Choosing operators to bound an observable: 6 electrons in 5 orbitals of cis-dichloroethylene with its Cl1–C2–C3–Cl4 dihedral at 70°

cis-dichloroethylene (C₂H₂Cl₂, SMILES Cl/C=C\Cl, with its heavy atoms numbered from the left), turned about its C2–C3 bond so that the dihedral Cl1–C2–C3–Cl4 is 70° (from 0°). Bond lengths in Å: C2–C3 1.32; C3–Cl4 1.71. We keep 6 electrons in 5 delocalized RHF/cc-pVDZ orbitals, named by their main parts, and freeze the other 42. Filled in the mean field: 1 = σ(C3–Cl4), 2 = p(Cl4) − π(C2–C3), 3 = p(Cl4) + π(C2–C3). Empty: 4 = π*(C2–C3) + σ*(C3–Cl4), 5 = π*(C2–C3) − σ*(C3–Cl4).

Let a_p and b_p remove an up and a down electron from orbital p, and E_pq = a_p†a_q + b_p†b_q. Then H = Σ h_pq E_pq + ½ Σ (pq|rs) (E_pq E_rs − δ_qr E_ps) is defined by these rounded integrals, with h_pq = h_qp and (pq|rs) = (qp|rs) = (rs|pq). Any others are set to zero. That can drop small repulsion integrals, apart from their mean field, which we add to h. With that and the rounding, this H is only a model of the active space. Energies are in millihartree.
h11 = −3006, h22 = −2309, h33 = −2032, h44 = −1872, h55 = −2039, h12 = −17, h13 = 72, h14 = 55, h15 = 45, h23 = −74, h24 = −86, h25 = −51, h34 = 194, h35 = 110, h45 = 167
(11|11) = 643, (11|22) = 430, (11|33) = 361, (11|44) = 390, (11|55) = 533, (22|22) = 445, (22|33) = 308, (22|44) = 297, (22|55) = 383, (33|33) = 389, (33|44) = 406, (33|55) = 378, (44|44) = 457, (44|55) = 412, (55|55) = 517
(12|12) = 34, (13|13) = 19, (14|14) = 30, (15|15) = 118, (23|23) = 74, (24|24) = 23, (25|25) = 19, (34|34) = 94, (35|35) = 30, (45|45) = 47
(11|12) = 13, (11|13) = −34, (11|14) = −21, (11|15) = −29, (11|23) = 23, (11|24) = 33, (11|25) = 17, (11|34) = −70, (11|35) = −38, (11|45) = −63, (22|12) = 10, (22|13) = −20, (22|14) = −31, (22|15) = 45, (22|23) = 76, (22|24) = 2, (22|25) = 13, (22|34) = −30, (22|35) = −24, (22|45) = −43, (33|12) = −11, (33|13) = 8, (33|14) = 18, (33|15) = −44, (33|23) = −47, (33|24) = 8, (33|25) = −4, (33|34) = −2, (33|35) = 5, (33|45) = 20, (44|13) = 4, (44|14) = 36, (44|15) = −73, (44|23) = −68, (44|24) = 19, (44|25) = −4, (44|34) = −21, (44|35) = 13, (44|45) = 14, (55|12) = 2, (55|13) = −10, (55|14) = −3, (55|15) = −66, (55|23) = −6, (55|24) = 31, (55|25) = 15, (55|34) = −61, (55|35) = −32, (55|45) = −32
(12|14) = 4, (12|15) = 6, (12|23) = 6, (12|24) = −2, (12|25) = 15, (12|34) = −14, (12|35) = 8, (12|45) = −16, (13|15) = −14, (13|23) = −17, (13|24) = −6, (13|25) = 7, (13|34) = 11, (13|35) = 3, (13|45) = 22, (14|15) = −36, (14|23) = −29, (14|24) = 5, (14|25) = −8, (14|35) = 18, (14|45) = 3, (15|23) = 57, (15|24) = −26, (15|34) = 38, (15|35) = 2, (15|45) = −13, (23|24) = −7, (23|25) = 4, (23|34) = −6, (23|35) = −16, (23|45) = −32, (24|34) = −40, (24|35) = −15, (24|45) = −12, (25|34) = −16, (25|35) = −6, (25|45) = −4, (34|35) = 33, (34|45) = 37, (35|45) = 10

E₀ is the lowest energy of this finite-basis H for 6 electrons with total spin 0. ⟨H⟩ is linear in the moments γ_pq = ⟨E_pq⟩ and Γ(pq|rs) = ⟨E_pq E_rs⟩ − δ_qr γ_ps, the spin-free one- and two-electron reduced density matrices (RDMs). As H is real, we can take the state to be real, with γ_pq = γ_qp and Γ(pq|rs) = Γ(rs|pq) = Γ(qp|sr). Minimizing ⟨H⟩ over all values of the moments that meet a chosen set of necessary conditions is a semidefinite program, and gives a lower bound (the variational 2-RDM method, or bootstrap).

Our operators are the excitations E_pq, the triplet excitations M_pq = √6 b_p†a_q, the singlet pairs S_pq = b_q a_p + b_p a_q, the triplet pairs T_pq = √6 a_q a_p, the hole pairs S† and T†, and c_p = √2 a_p and c†. The square roots only clear fractions. Averaging a state over all directions of its spin leaves γ and Γ unchanged, so we always do so, for trial states too. Then γ and Γ determine the averages of our operators' products. Normal ordering gives
⟨E_pq†E_rs⟩ = δ_pr γ_qs + Γ(qp|rs)
⟨M_pq†M_rs⟩ = 3δ_pr γ_qs − Γ(qp|rs) − 2Γ(qs|rp)
⟨S_pq†S_rs⟩ = Γ(pr|qs) + Γ(ps|qr)
⟨T_pq†T_rs⟩ = Γ(pr|qs) − Γ(ps|qr)
For holes, add 2δ_pq w_rs + 2δ_rs w_pq − δ_ps w_rq − δ_rq w_ps to each Γ(pq|rs), where w = δ − γ.

The N-representability conditions that we impose are:
- Sum rules, two for the number of electrons and one for the total spin: Σ γ_pp = 6, Σ_r Γ(pq|rr) = 5γ_pq and Σ_r Γ(pr|rq) = −γ_pq.
- Box bounds: 0 ≤ γ_pp ≤ 2, 0 ≤ Γ(pp|qq) ≤ 4, and any other γ is within ±1 and Γ within ±2.
- ⟨A†A⟩ ≥ 0 for each single operator A above.
- The square O†O has ⟨O†O⟩ ≥ 0 for every real combination O of the operators in a chosen basis, so that their moment matrix ⟨A†B⟩ is positive semidefinite. It has a block for each type of operator, and the constant 1 counts as type E. Complete blocks give the P (S, T), Q (S†, T†) and G (E, M) conditions.

This H is small enough to diagonalize, so we do that first. To make a trial state, we take the main kets of the exact lowest state, and optimize and round their amplitudes. This trial state, which we don't normalize, gives an upper bound. In its kets, pq creates the singlet pair a_p†b_q† + a_q†b_p†, and pp creates a_p†b_p†.
ψ = 500|11 22 33⟩ − 86|11 22 44⟩ − 35|22 33 55⟩ − 33|11 23 44⟩ − 23|11 22 45⟩ − 14|11 33 44⟩ − 13|11 22 55⟩ + 12|13 22 45⟩ + 12|22 33 45⟩ − 9|11 23 45⟩ − 9|22 33 44⟩ + 8|22 44 55⟩ − 7|11 33 55⟩ − 5|12 33 45⟩ + 4|15 24 33⟩ − 3|11 23 55⟩ + 3|23 44 55⟩ + 2|12 33 44⟩ − 2|15 22 34⟩
Its energy is U ≈ −9117.418, and its correlation energy, counted from its first ket, is 42. The orbitals hold 1.98, 1.99, 1.92, 0.09 and 0.02 electrons. By the gap we mean U minus the lower bound, and by a gain or loss a rise or fall of the lower bound. We also solve with complete blocks beforehand, and use that bound and E₀ to judge our progress and decide when to stop.

We want to bound X = 0.5Γ(44|44) in the lowest state with this number and spin. It is the probability that orbital 4 holds two electrons, and is 0.038 in ψ. That lowest state has ⟨H⟩ ≤ U, so we add that to the conditions, and find the least and the greatest X that they allow. We start from 73 operators, add 6 by a greedy search for the energy's bound, and drop 28 that add little to it. That gives this basis:
Block E: all but E12, E21, E22, E24, E25, E32, E42 and E52
Block M: all but M21, M22, M32, M42 and M52
Block S†: all but S12†, S14†, S15†, S23†, S24† and S25†
Block T†: T14†, T15†, T34†, T35†

We first find the interval that complete blocks allow, so that we can stop if ours gets nearly as narrow. At each step we look for single operators or groups of up to three that would rule out the solution at either end, and shortlist them by cheap estimates that use ψ. We try each candidate by solving for both ends again, and keep the one that narrows the interval most per operator. Those that we show or work through are picked afterwards: the winner, the best for each end and for the energy, and a sample that favours the better ones. We give each with the lowest eigenvalue that its block would have at each end's solution, and with what it would gain for the energy's own lower bound. The ends are rounded outwards, and their rises and falls follow from the rounded ends. Choices are made before rounding, and ties or very near ties are broken arbitrarily. Gains, losses and computed bounds follow from the rounded gaps, so a very small gain or loss shows as zero. Moments, matrix entries, weights and other diagnostics are each rounded from unrounded values, so they can disagree in the last digits, or show as zero when small. Numbers are computed in floating point unless they are called proved. Proved bounds are also rounded outwards, and the proof rounds U up. By the minimizer we mean the optimal moments, taken near their analytic centre if they aren't unique.

Step 1. Now 0.000 ≤ X ≤ 0.307, and the gap is 52.9. We try 23 candidates, and show 10.
The solution with the greatest X has Γ(15|23) = −0.49 (0.00 in ψ; coefficient 114 in ⟨H⟩, counting every term with this moment), γ22 = 1.75, γ55 = 0.07, Γ(15|51) = −0.03 and Γ(23|32) = −1.27. For O = E15 + 0.7 E32,
⟨O†O⟩ = [γ55 + Γ(15|51)] + 0.49[γ22 + Γ(23|32)] + 1.4Γ(15|23) = 0.04 + 0.24 − 0.69 = −0.41, against 0.057 in ψ.
add | eigenvalue at the least X | at the greatest | rise of the least X | fall of the greatest | gain for the energy
E24, E32, E42 | −0.75 | −0.58 | 0.000 | 0.171 | 39.0
E32 | −0.42 | −0.43 | 0.000 | 0.105 | 19.6
M21 | −0.22 | −0.30 | 0.000 | 0.033 | 3.7
M32 | −0.85 | −0.73 | 0.000 | 0.052 | 16.9
M42 | −0.18 | −0.66 | 0.000 | 0.032 | 6.7
S12† | −0.28 | −0.16 | 0.000 | 0.009 | 11.7
S23† | −0.24 | −0.47 | 0.000 | 0.041 | 10.4
S24† | −0.10 | −0.089 | 0.000 | 0.006 | 4.3
T12, T35, T45 | −0.39 | −0.33 | 0.000 | 0.016 | 5.4
T12, T45 | −0.19 | −0.12 | 0.000 | 0.003 | 1.5
We keep E32, which moves an electron from p(Cl4) − π(C2–C3) to p(Cl4) + π(C2–C3).

Step 2. Now 0.000 ≤ X ≤ 0.202, and the gap is 33.3. We try 23 candidates, and show 6.
The solution with the greatest X has Γ(34|34) = −0.63 (−0.33 in ψ; coefficient 94 in ⟨H⟩) and Γ(33|44) = 0.24 (0.03 in ψ). For A = M34, B = M43 and C = M42,
⟨A†A⟩ = 3γ44 − 2Γ(33|44) − Γ(34|43) = 0.90
⟨A†B⟩ = −3Γ(34|34) = 1.90, ⟨B†B⟩ = 3γ33 − 2Γ(33|44) − Γ(34|43) = 4.72
⟨A†C⟩ = −3Γ(24|34) = −1.09, ⟨B†C⟩ = 3γ23 − 2Γ(23|44) − Γ(24|43) = −0.06, ⟨C†C⟩ = 3γ22 − 2Γ(22|44) − Γ(24|42) = 4.67
So O = A − 0.4B + 0.2C has ⟨O†O⟩ = −0.10, against 0.42 in ψ.
add | at the least | at the greatest | rise | fall | energy
E24 | −0.35 | −0.28 | 0.000 | 0.034 | 11.1
E25 | −0.17 | −0.26 | 0.000 | 0.021 | 4.1
E42 | −0.33 | −0.25 | 0.000 | 0.054 | 17.2
M42 | −0.20 | −0.26 | 0.000 | 0.021 | 6.1
M52 | −0.32 | −0.34 | 0.000 | 0.015 | 5.7
S24† | −0.094 | −0.092 | 0.000 | 0.006 | 3.3
We keep E42.

Step 3. Now 0.0000 ≤ X ≤ 0.1477, and the gap is 16.08. We try 23 candidates, and show 11.
The solution with the least X has Γ(44|55) = 0.084 (0.01 in ψ), Γ(12|55) = −0.038 (0.00 in ψ; coefficient 4 in ⟨H⟩), γ22 = 1.939 (1.99 in ψ), γ44 = 0.101, γ55 = 0.079, Γ(12|21) = −1.903, Γ(12|44) = 0.014, Γ(44|44) = 0 and Γ(55|55) = 0.031. For O = E12 + 0.9 E55 − 0.8 E44,
⟨O†O⟩ = [γ22 + Γ(12|21)] + 0.81[γ55 + Γ(55|55)] + 0.64[γ44 + Γ(44|44)] + 1.8Γ(12|55) − 1.6Γ(12|44) − 1.44Γ(44|55) = 0.036 + 0.089 + 0.065 − 0.068 − 0.022 − 0.121 = −0.021, against 0.13 in ψ.
add | at the least | at the greatest | rise | fall | energy
E12 | −0.040 | −0.011 | 0.0000 | 0.0014 | 0.53
E52 | −0.017 | −0.070 | 0.0000 | 0.0139 | 2.22
M21 | −0.57 | −0.41 | 0.0000 | 0.0273 | 4.61
M32 | −0.12 | −0.10 | 0.0000 | 0.0066 | 1.35
M52 | −0.062 | −0.14 | 0.0000 | 0.0090 | 1.50
S14, S25 | 0.026 | −0.0039 | 0.0000 | 0.0001 | 0.00
S22, S33, S44 | −0.087 | 0.20 | 0.0008 | 0.0000 | 0.00
S22, S55 | 0.036 | −0.031 | 0.0000 | 0.0006 | 0.00
S23, S33, S44 | −0.10 | 0.058 | 0.0017 | 0.0000 | 0.09
S12† | −0.073 | −0.083 | 0.0000 | 0.0084 | 1.70
S23† | −0.10 | −0.11 | 0.0000 | 0.0174 | 3.89
We keep M21, which moves an electron from σ(C3–Cl4) to p(Cl4) − π(C2–C3) and flips its spin.

Step 4. Now 0.0000 ≤ X ≤ 0.1204, and the gap is 11.47. We try 24 candidates, and show 7.
The solution with the greatest X has Γ(22|33) = 3.49 (3.83 in ψ). For A = S23†, B = S44† and C = S45†,
⟨A†A⟩ = 2 − γ22 − γ33 + Γ(22|33) + Γ(23|32) = 0.020
⟨A†B⟩ = 2Γ(24|34) = 0.45, ⟨B†B⟩ = 4 − 4γ44 + 2Γ(44|44) = 3.47
⟨A†C⟩ = Γ(24|35) + Γ(25|34) = 0.22, ⟨B†C⟩ = −2γ45 + 2Γ(44|45) = 0.00, ⟨C†C⟩ = 2 − γ44 − γ55 + Γ(44|55) + Γ(45|54) = 1.74
So O = A − 0.1B − 0.1C has ⟨O†O⟩ = −0.062, against 0.012 in ψ.
add | at the least | at the greatest | rise | fall | energy
E24 | −0.085 | −0.030 | 0.0010 | 0.0036 | 1.65
S23† | −0.080 | −0.10 | 0.0018 | 0.0150 | 3.53
E25 | −0.058 | −0.17 | 0.0000 | 0.0168 | 1.74
S11, S22, S55 | −0.00023 | −0.035 | 0.0000 | 0.0011 | 0.09
S22, S33, S44 | −0.082 | 0.17 | 0.0024 | 0.0000 | 0.00
S22, S44, S55 | −0.055 | −0.011 | 0.0000 | 0.0001 | 0.00
S25† | −0.015 | −0.0080 | 0.0000 | 0.0007 | 0.06
We keep S23†, which puts a singlet pair into p(Cl4) − π(C2–C3) and p(Cl4) + π(C2–C3).

Step 5. Now 0.0018 ≤ X ≤ 0.1054, and the gap is 7.94. We try 22 candidates, and show 10.
The solution with the greatest X has Γ(34|34) = −0.50 (−0.33 in ψ; coefficient 94 in ⟨H⟩) and Γ(25|34) = 0.19 (0.03 in ψ; coefficient −32 in ⟨H⟩). For A = M35, B = M34, C = M43 and D = M42,
⟨A†A⟩ = 3γ55 − 2Γ(33|55) − Γ(35|53) = 0.048
⟨A†B⟩ = 3γ45 − 2Γ(33|45) − Γ(34|53) = 0.060, ⟨B†B⟩ = 3γ44 − 2Γ(33|44) − Γ(34|43) = 0.538
⟨A†C⟩ = −3Γ(34|35) = 0.293, ⟨B†C⟩ = −3Γ(34|34) = 1.506, ⟨C†C⟩ = 3γ33 − 2Γ(33|44) − Γ(34|43) = 5.34
⟨A†D⟩ = −Γ(24|35) − 2Γ(25|34) = −0.33, ⟨B†D⟩ = −3Γ(24|34) = −0.54, ⟨C†D⟩ = 3γ23 − 2Γ(23|44) − Γ(24|43) = 0.00, ⟨D†D⟩ = 3γ22 − 2Γ(22|44) − Γ(24|42) = 5.35
So O = A + 0.7B − 0.24C + 0.1D has ⟨O†O⟩ = −0.032, against 0.067 in ψ.
add | at the least | at the greatest | rise | fall | energy
E25 | −0.030 | −0.10 | 0.0011 | 0.0121 | 1.14
M42 | −0.043 | −0.10 | 0.0034 | 0.0117 | 1.80
M52 | −0.024 | −0.053 | 0.0012 | 0.0055 | 0.87
S12, S23, S45 | 0.048 | −0.017 | 0.0000 | 0.0010 | 0.00
S22, S33, S44 | −0.039 | 0.12 | 0.0032 | 0.0000 | 0.00
S33, S44, S55 | −0.039 | 0.020 | 0.0025 | 0.0000 | 0.00
S12† | −0.035 | −0.054 | 0.0029 | 0.0109 | 2.03
S25† | −0.010 | −0.010 | 0.0004 | 0.0014 | 0.17
T12† | −0.025 | −0.017 | 0.0002 | 0.0008 | 0.07
T25† | −0.012 | −0.0020 | 0.0002 | 0.0001 | 0.01
We keep M42.

Step 6. Now 0.0052 ≤ X ≤ 0.0937, and the gap is 6.14. We try 22 candidates, and show 8.
The solution with the greatest X has γ44 = 0.19 (0.09 in ψ) and Γ(11|22) = 3.90 (3.94 in ψ). For A = S12† and B = S34†,
⟨A†A⟩ = 2 − γ11 − γ22 + Γ(11|22) + Γ(12|21) = 0
⟨A†B⟩ = Γ(13|24) + Γ(14|23) = 0.022, ⟨B†B⟩ = 2 − γ33 − γ44 + Γ(33|44) + Γ(34|43) = 0.006
So O = A − 0.9B has ⟨O†O⟩ = −0.035, against 0.0080 in ψ.
add | at the least | at the greatest | rise | fall | energy
E21 | −0.0065 | −0.010 | 0.0005 | 0.0019 | 0.38
E24 | −0.019 | −0.028 | 0.0013 | 0.0045 | 0.58
E25 | −0.023 | −0.068 | 0.0013 | 0.0083 | 0.99
M52 | −0.026 | −0.034 | 0.0016 | 0.0045 | 0.76
S24, S34, S55 | 0.0048 | −0.0062 | 0.0000 | 0.0001 | 0.01
S12† | −0.025 | −0.031 | 0.0028 | 0.0061 | 1.09
T12† | −0.014 | −0.017 | 0.0001 | 0.0005 | 0.04
T23† | −0.0042 | −0.023 | 0.0000 | 0.0014 | 0.12
We keep E25.

Step 7. Now 0.0065 ≤ X ≤ 0.0854, and the gap is 5.15. We try 21 candidates, and show 6.
The solution with the least X has γ55 = 0.035 (0.022 in ψ) and γ24 = 0.017 (0.000 in ψ; coefficient −172 in ⟨H⟩). For A = T15†, B = T12† and C = T14†,
⟨A†A⟩ = 6 − 3γ11 − 3γ55 + Γ(11|55) − Γ(15|51) = 0.0086
⟨A†B⟩ = −3γ25 + Γ(11|25) − Γ(12|51) = 0.0065, ⟨B†B⟩ = 6 − 3γ11 − 3γ22 + Γ(11|22) − Γ(12|21) = 0.007
⟨A†C⟩ = −3γ45 + Γ(11|45) − Γ(14|51) = 0.018, ⟨B†C⟩ = −3γ24 + Γ(11|24) − Γ(12|41) = −0.005, ⟨C†C⟩ = 6 − 3γ11 − 3γ44 + Γ(11|44) − Γ(14|41) = 0.047
So O = A − 0.8B − 0.4C has ⟨O†O⟩ = −0.0074, against 0.0055 in ψ.
add | at the least | at the greatest | rise | fall | energy
E24 | −0.013 | −0.018 | 0.0015 | 0.0031 | 0.60
E52 | −0.0049 | −0.0064 | 0.0006 | 0.0022 | 0.42
M52 | −0.024 | −0.023 | 0.0019 | 0.0033 | 0.63
S12† | −0.018 | −0.021 | 0.0034 | 0.0053 | 1.05
T12† | −0.0069 | −0.010 | 0.0003 | 0.0005 | 0.11
T24† | −0.0074 | −0.012 | 0.0002 | 0.0012 | 0.18
We keep S12†, which puts a singlet pair into σ(C3–Cl4) and p(Cl4) − π(C2–C3).

Step 8. Now 0.0099 ≤ X ≤ 0.0801, and the gap is 4.10. We try 20 candidates, and show 6.
The solution with the least X has Γ(44|44) = 0.020 (0.08 in ψ), Γ(45|45) = −0.004 (0.013 in ψ; coefficient 47 in ⟨H⟩), Γ(35|35) = −0.12 (−0.05 in ψ; coefficient 30 in ⟨H⟩), Γ(33|33) = 1.95, Γ(34|34) = −0.224 and Γ(55|55) = 0.010. For O = S44 + 0.8 S55 + 0.2 S33,
⟨O†O⟩ = 2Γ(44|44) + 1.28Γ(55|55) + 0.08Γ(33|33) + 3.2Γ(45|45) + 0.8Γ(34|34) + 0.64Γ(35|35) = 0.040 + 0.013 + 0.156 − 0.013 − 0.179 − 0.077 = −0.060, against 0.066 in ψ.
add | at the least | at the greatest | rise | fall | energy
E24 | −0.013 | −0.016 | 0.0022 | 0.0035 | 0.68
M32 | −0.013 | −0.016 | 0.0012 | 0.0023 | 0.37
M52 | −0.0093 | −0.014 | 0.0006 | 0.0018 | 0.23
S11, S33, S55 | −0.019 | −0.0052 | 0.0010 | 0.0002 | 0.09
S33, S44, S55 | −0.038 | −0.0083 | 0.0014 | 0.0001 | 0.01
S25† | −0.0020 | −0.0038 | 0.0001 | 0.0004 | 0.05
We keep E24.

Step 9. Now 0.0121 ≤ X ≤ 0.0766, and the gap is 3.42. We try 23 candidates, and show 9.
The solution with the greatest X has Γ(22|33) = 3.69 (3.83 in ψ) and γ44 = 0.16 (0.09 in ψ). For A = T15†, B = T23† and C = T14†,
⟨A†A⟩ = 6 − 3γ11 − 3γ55 + Γ(11|55) − Γ(15|51) = 0.0044
⟨A†B⟩ = Γ(12|53) − Γ(13|52) = −0.0017, ⟨B†B⟩ = 6 − 3γ22 − 3γ33 + Γ(22|33) − Γ(23|32) = 0.004
⟨A†C⟩ = −3γ45 + Γ(11|45) − Γ(14|51) = 0.0109, ⟨B†C⟩ = Γ(12|43) − Γ(13|42) = 0.0090, ⟨C†C⟩ = 6 − 3γ11 − 3γ44 + Γ(11|44) − Γ(14|41) = 0.032
So O = A + 0.9B − 0.6C has ⟨O†O⟩ = −0.0067, against 0.0076 in ψ.
add | at the least | at the greatest | rise | fall | energy
E12 | −0.0036 | −0.0067 | 0.0009 | 0.0028 | 0.39
E52 | −0.0039 | −0.0050 | 0.0016 | 0.0024 | 0.43
M32 | −0.0060 | −0.0069 | 0.0006 | 0.0009 | 0.12
S11, S55 | −0.0075 | 0.0016 | 0.0004 | 0.0000 | 0.00
S23, S33, S44 | −0.023 | 0.014 | 0.0028 | 0.0000 | 0.00
S14† | −0.00086 | −0.0049 | 0.0001 | 0.0007 | 0.02
S15†, S24† | −0.0044 | −0.0072 | 0.0003 | 0.0015 | 0.13
T13† | −0.00047 | −0.000006 | 0.0001 | 0.0000 | 0.01
T23† | −0.0048 | −0.0051 | 0.0002 | 0.0004 | 0.06
We keep E52.

Step 10. Now 0.0137 ≤ X ≤ 0.0742, and the gap is 2.988. We try 22 candidates, and show 11.
The solution with the greatest X has γ33 = 1.86 (1.92 in ψ) and γ23 = 0.050 (0.030 in ψ; coefficient −148 in ⟨H⟩). For A = E13, B = E12, C = E54 and D = E31,
⟨A†A⟩ = γ33 + Γ(13|31) = 0.0142
⟨A†B⟩ = γ23 + Γ(12|31) = 0.0034, ⟨B†B⟩ = γ22 + Γ(12|21) = 0.018
⟨A†C⟩ = Γ(13|45) = −0.0384, ⟨B†C⟩ = Γ(12|45) = 0.0177, ⟨C†C⟩ = γ44 + Γ(45|54) = 0.154
⟨A†D⟩ = Γ(13|13) = 0.0209, ⟨B†D⟩ = Γ(12|13) = −0.007, ⟨C†D⟩ = Γ(13|54) = −0.002, ⟨D†D⟩ = γ11 + Γ(13|31) = 0.133
So O = A − 0.5B + 0.3C − 0.2D has ⟨O†O⟩ = −0.0034, against 0.013 in ψ.
add | at the least | at the greatest | rise | fall | energy
E12 | −0.0030 | −0.0061 | 0.0008 | 0.0026 | 0.353
E21 | −0.0031 | −0.0050 | 0.0007 | 0.0014 | 0.173
M32 | −0.0040 | −0.0038 | 0.0002 | 0.0003 | 0.031
M52 | −0.0045 | −0.0088 | 0.0003 | 0.0011 | 0.106
S11, S33, S55 | −0.019 | −0.0075 | 0.0018 | 0.0006 | 0.127
S11, S55 | −0.0082 | −0.00026 | 0.0005 | 0.0000 | 0.013
S23, S33, S44 | −0.021 | 0.013 | 0.0026 | 0.0000 | 0.000
S33, S44, S55 | −0.034 | −0.0089 | 0.0011 | 0.0001 | 0.007
S15†, S24† | −0.0030 | −0.0060 | 0.0002 | 0.0010 | 0.062
S25† | −0.0011 | −0.0011 | 0.0001 | 0.0001 | 0.013
T12† | −0.0014 | −0.0028 | 0.0001 | 0.0000 | 0.028
We keep E12, which moves an electron from p(Cl4) − π(C2–C3) to σ(C3–Cl4).

Step 11. Now 0.0145 ≤ X ≤ 0.0716, and the gap is 2.635. We try 19 candidates, and show 7.
The solution with the greatest X has γ44 = 0.15 (0.09 in ψ). For A = S34†, B = S25† and C = S35†,
⟨A†A⟩ = 2 − γ33 − γ44 + Γ(33|44) + Γ(34|43) = 0.00426
⟨A†B⟩ = Γ(23|54) + Γ(24|53) = 0.00684, ⟨B†B⟩ = 2 − γ22 − γ55 + Γ(22|55) + Γ(25|52) = 0.0180
⟨A†C⟩ = −γ45 + Γ(33|45) + Γ(34|53) = −0.02211, ⟨B†C⟩ = −γ23 + Γ(23|55) + Γ(25|53) = −0.0451, ⟨C†C⟩ = 2 − γ33 − γ55 + Γ(33|55) + Γ(35|53) = 0.1242
So O = A + 0.6B + 0.4C has ⟨O†O⟩ = −0.00052, against 0.0031 in ψ.
add | at the least | at the greatest | rise | fall | energy
E21 | −0.0013 | −0.0022 | 0.0003 | 0.0004 | 0.033
M32 | −0.0038 | −0.0035 | 0.0003 | 0.0004 | 0.064
M52 | −0.0067 | −0.0084 | 0.0005 | 0.0015 | 0.138
S11, S33, S55 | −0.021 | −0.0054 | 0.0024 | 0.0005 | 0.129
S11, S55 | −0.010 | 0.0009 | 0.0010 | 0.0000 | 0.022
S14†, S15†, S24† | −0.0023 | −0.0031 | 0.0004 | 0.0004 | 0.044
S25† | −0.00067 | −0.00083 | 0.0001 | 0.0002 | 0.011
We keep M52.

Step 12. Now 0.0150 ≤ X ≤ 0.0701, and the gap is 2.497. We try 18 candidates, and show 9.
The solution with the greatest X has Γ(15|15) = −0.168 (−0.139 in ψ; coefficient 118 in ⟨H⟩), Γ(35|35) = −0.080 (−0.050 in ψ; coefficient 30 in ⟨H⟩), Γ(11|11) = 1.98, Γ(13|13) = 0.02, Γ(33|33) = 1.85 and Γ(55|55) = 0.0153. For O = S55 + 0.08 S11 + 0.04 S33,
⟨O†O⟩ = 2Γ(55|55) + 0.0128Γ(11|11) + 0.0032Γ(33|33) + 0.32Γ(15|15) + 0.16Γ(35|35) + 0.0128Γ(13|13) = 0.0306 + 0.0253 + 0.0059 − 0.0538 − 0.0128 + 0.0003 = −0.0045, against 0.0024 in ψ.
add | at the least | at the greatest | rise | fall | energy
E21 | −0.0016 | −0.0024 | 0.0004 | 0.0006 | 0.075
M32 | −0.0028 | −0.0029 | 0.0002 | 0.0004 | 0.059
S11, S33, S55 | −0.022 | −0.0044 | 0.0030 | 0.0003 | 0.138
S11, S55 | −0.011 | 0.0022 | 0.0012 | 0.0000 | 0.014
S33, S44 | −0.0022 | 0.062 | 0.0000 | 0.0000 | 0.000
S14†, S15†, S24† | −0.0024 | −0.0036 | 0.0002 | 0.0005 | 0.047
T13† | −0.00013 | −0.000018 | 0.0000 | 0.0000 | 0.000
T25† | −0.0013 | −0.000019 | 0.0000 | 0.0000 | 0.012
T45† | −0.00013 | −0.000082 | 0.0000 | 0.0000 | 0.000
We keep S11, S33 and S55.

Step 13. Now 0.0180 ≤ X ≤ 0.0698, and the gap is 2.359. We try 21 candidates, and show 6.
The solution with the greatest X has γ44 = 0.15 (0.09 in ψ) and Γ(24|42) = −0.13 (−0.07 in ψ; coefficient 23 in ⟨H⟩). For A = S24†, B = S15† and C = S22†,
⟨A†A⟩ = 2 − γ22 − γ44 + Γ(22|44) + Γ(24|42) = 0.0015
⟨A†B⟩ = Γ(12|54) + Γ(14|52) = 0.0025, ⟨B†B⟩ = 2 − γ11 − γ55 + Γ(11|55) + Γ(15|51) = 0.0027
⟨A†C⟩ = −2γ24 + 2Γ(22|24) = 0.0017, ⟨B†C⟩ = 2Γ(12|52) = −0.0008, ⟨C†C⟩ = 4 − 4γ22 + 2Γ(22|22) = 0.006
So O = A − 0.8B − 0.3C has ⟨O†O⟩ = −0.0016, against 0.0027 in ψ.
add | at the least | at the greatest | rise | fall | energy
S23, S44 | −0.033 | −0.046 | 0.0017 | 0.0030 | 0.283
S44 | −0.018 | −0.022 | 0.0009 | 0.0015 | 0.134
S14† | −0.00068 | −0.00065 | 0.0000 | 0.0001 | 0.027
S15†, S24† | −0.0051 | −0.0039 | 0.0003 | 0.0005 | 0.096
T12†, T13†, T24† | −0.0042 | −0.0062 | 0.0003 | 0.0002 | 0.027
T23† | −0.00046 | −0.0014 | 0.0000 | 0.0001 | 0.009
We keep S44.

Step 14. Now 0.0189 ≤ X ≤ 0.0683, and the gap is 2.225. We try 15 candidates, and show 7.
The solution with the greatest X has γ44 = 0.14 (0.09 in ψ). For A = T24†, B = T15† and C = T14†,
⟨A†A⟩ = 6 − 3γ22 − 3γ44 + Γ(22|44) − Γ(24|42) = 0.0013
⟨A†B⟩ = Γ(12|54) − Γ(14|52) = 0.0025, ⟨B†B⟩ = 6 − 3γ11 − 3γ55 + Γ(11|55) − Γ(15|51) = 0.004
⟨A†C⟩ = −3γ12 + Γ(12|44) − Γ(14|42) = −0.005, ⟨B†C⟩ = −3γ45 + Γ(11|45) − Γ(14|51) = 0.011, ⟨C†C⟩ = 6 − 3γ11 − 3γ44 + Γ(11|44) − Γ(14|41) = 0.032
So O = A − 0.9B + 0.4C has ⟨O†O⟩ = −0.0068, against 0.0022 in ψ.
add | at the least | at the greatest | rise | fall | energy
S23 | −0.012 | −0.016 | 0.0008 | 0.0015 | 0.149
S14† | −0.00068 | −0.0011 | 0.0000 | 0.0001 | 0.032
S15† | −0.0061 | −0.0051 | 0.0003 | 0.0008 | 0.132
S25† | −0.0014 | −0.0015 | 0.0001 | 0.0002 | 0.022
T12† | −0.00037 | −0.0013 | 0.0000 | 0.0000 | 0.004
T24† | −0.0042 | −0.0037 | 0.0002 | 0.0004 | 0.051
T25† | −0.0013 | −0.000005 | 0.0000 | 0.0000 | 0.014
We keep S23, which takes a singlet pair from p(Cl4) − π(C2–C3) and p(Cl4) + π(C2–C3).

We have added 16 operators. We stop here to keep the program small. A greedy search for the energy's bound, in which we allow larger groups, would have added the same ones.
basis | least X | greatest X | energy's gap
chosen for X | 0.019 | 0.067 | 2.076
complete | 0.022 | 0.061 | 1.464

For a proof, we bound H + fX from below with our basis, where 1/|f| is about the multiplier of the energy condition at each end. The certificates, rounded to rational numbers and verified in exact arithmetic, prove that in every state with this number and spin:
⟨H⟩ + 250X ≥ −9112.49, so ⟨H⟩ ≤ −9117.41 gives X ≥ 0.019.
⟨H⟩ − 140X ≥ −9126.77, so ⟨H⟩ ≤ −9117.41 gives X ≤ 0.067.
So we have proved 0.019 ≤ X ≤ 0.067 in the lowest state of this H with this number and spin. The exact state from our earlier diagonalization has X ≈ 0.038.